Three lower bounds compared for a quadratic-plus-quartic potential in four dimensions

(a) A particle in four dimensions has H = −∇² + V with V = r⁴/20 + r²/2 (ħ²/2m = 1). E₀ is its lowest energy. Bound E₀ by a solvable potential, by a factorization and by Temple's inequality.
(b) As in (a), with V = r⁴/10 + r²/2.

Bounds are rounded outwards (lower ones down, upper ones up), and energy variances are rounded up. Gaps, percentages and ratios of misses come from the rounded numbers as printed.

(a) The ground state has no node, so work among radial states. Here ∇²ψ = ψ″ + 3ψ′/r, with weight r³.

The harmonic potential V₀ = 25r²/36 has levels eₙ = (5/6)(4n + 4). Since
  V − V₀ + 1/5 = r⁴/20 − 7r²/36 + 1/5 = (1/20)(r² − 2)² + r²/180 ≥ 0
min–max gives E₀ ≥ 10/3 − 1/5 = 47/15.

For real W(r), integrating ‖ψ′ + Wψ‖² by parts gives H = A†A + U, with A = d/dr + W and U = V + div W − W², where div W = W′ + 3W/r (it is enough to treat ψ that vanish near r = 0). As A†A ≥ 0, E₀ ≥ inf U, and a number lies under U if the difference can be written with no negative term. With W = br² + ar, U = (1/20 − b²)r⁴ − 2abr³ + (1/2 − a²)r² + 5br + 4a, and inf U is largest near a = 0.805 and b = 0.0476. For W = 3r²/80 + 13r/16,
  div W = 3r/16 + 13/4 and W² = 9r⁴/6400 + 39r³/640 + 169r²/256
  U = 311r⁴/6400 − 39r³/640 − 41r²/256 + 3r/16 + 13/4
  U − 16/5 = (r − 8/5)²(311r²/6400 + 1513r/16000 + 2887/160000) + 79r/25000 + 119/31250 ≥ 0
so E₀ ≥ 16/5 = 3.2.

Let E₁ be the next level in this sector. The harmonic potential V₀ = r² has levels eₙ = 4n + 4. Since
  V − V₀ + 5/4 = r⁴/20 − r²/2 + 5/4 = (1/20)(r² − 5)² ≥ 0
min–max gives E₁ ≥ 8 − 5/4 = 27/4. If E₁ ≥ ρ, then (H − E₀)(H − ρ) ≥ 0, so a state of mean energy η < ρ and variance σ² gives Temple's bounds η − σ²/(ρ − η) ≤ E₀ ≤ η.

For ψ = φ = e^(−9r²/20), (H − 18/5)ψ = (r⁴/20 − 31r²/100)φ. Averaging over the normalized φ², ⟨rⁿ⁺²⟩/⟨rⁿ⟩ = 5(n + 4)/9, so ⟨r²⟩ = 20/9, ⟨r⁴⟩ = 200/27, ⟨r⁶⟩ = 8000/243 and ⟨r⁸⟩ = 400000/2187. Then
  (ψ, (H − 18/5)ψ) = ⟨r⁴/20 − 31r²/100⟩ = 10/27 − 31/45 = −43/135
  ‖(H − 18/5)ψ‖² = ⟨r⁸/400 − 31r⁶/1000 + 961r⁴/10000⟩ = 1000/2187 − 248/243 + 961/1350 = 16241/109350
so η = 18/5 − 43/135 = 443/135 and σ² = 16241/109350 − (43/135)² < 0.0471. Thus E₀ ≥ 443/135 − 0.0471/(27/4 − 443/135) > 3.2679.

So 3.2679 ≤ E₀ ≤ 3.2815, a gap of 0.42% of the zero-point energy. Numerically (uncertified) E₀ ≈ 3.27601. On the same scale the lower bounds 3.1333, 3.2000 and 3.2679 miss it by 4.4%, 2.3% and 0.25%, and the upper by 0.17%. Here Temple's inequality comes 0.07601/0.00811 ≈ 9.4 times closer than the factorization.

(b) The harmonic potential V₀ = r² has levels eₙ = 4n + 4. Since
  V − V₀ + 5/8 = r⁴/10 − r²/2 + 5/8 = (1/10)(r² − 5/2)² ≥ 0
min–max gives E₀ ≥ 4 − 5/8 = 27/8.

With W = br² + ar, U = (1/10 − b²)r⁴ − 2abr³ + (1/2 − a²)r² + 5br + 4a, and inf U is largest near a = 0.875 and b = 0.0790. For W = 2r²/25 + 22r/25,
  div W = 2r/5 + 88/25 and W² = 4r⁴/625 + 88r³/625 + 484r²/625
  U = 117r⁴/1250 − 88r³/625 − 343r²/1250 + 2r/5 + 88/25
  U − 87/25 = r(r − 5/3)²(117r/1250 + 107/625) + (68/1875)(r − 25/24)² + 7/10800 ≥ 0
so E₀ ≥ 87/25 = 3.48.

With the same comparison to V₀ = r², min–max gives E₁ ≥ 8 − 5/8 = 59/8.

For ψ = (1 + 4r²/15)φ with φ = e^(−2r²/3), (H − 4)ψ = (2r⁶/75 − 13r⁴/54 + r²/2 − 4/5)φ. Averaging over the normalized φ², ⟨rⁿ⁺²⟩/⟨rⁿ⟩ = 3(n + 4)/8, so ⟨r²⟩ = 3/2, ⟨r⁴⟩ = 27/8, ⟨r⁶⟩ = 81/8, ⟨r⁸⟩ = 1215/32, ⟨r¹⁰⟩ = 10935/64 and ⟨r¹²⟩ = 229635/256. Then
  ‖ψ‖² = ⟨16r⁴/225 + 8r²/15 + 1⟩ = 6/25 + 4/5 + 1 = 51/25
  (ψ, (H − 4)ψ) = ⟨8r⁸/1125 − 76r⁶/2025 − 29r⁴/270 + 43r²/150 − 4/5⟩ = 27/100 − 19/50 − 29/80 + 43/100 − 4/5 = −337/400
  ‖(H − 4)ψ‖² = ⟨4r¹²/5625 − 26r¹⁰/2025 + 6169r⁸/72900 − 1913r⁶/6750 + 343r⁴/540 − 4r²/5 + 16/25⟩ = 5103/8000 − 351/160 + 6169/1920 − 5739/2000 + 343/160 − 6/5 + 16/25 = 17827/48000
so η = 4 + (−337/400)/(51/25) = 2927/816 and σ² = (17827/48000)/(51/25) − (337/816)² < 0.0115. Thus E₀ ≥ 2927/816 − 0.0115/(59/8 − 2927/816) > 3.5839.

So 3.5839 ≤ E₀ ≤ 3.5871, a gap of 0.089% of the zero-point energy. Numerically (uncertified) E₀ ≈ 3.58593. On the same scale the lower bounds 3.3750, 3.4800 and 3.5839 miss it by 5.9%, 3.0% and 0.057%, and the upper by 0.033%. Here Temple's inequality comes 0.10593/0.00203 ≈ 52 times closer than the factorization.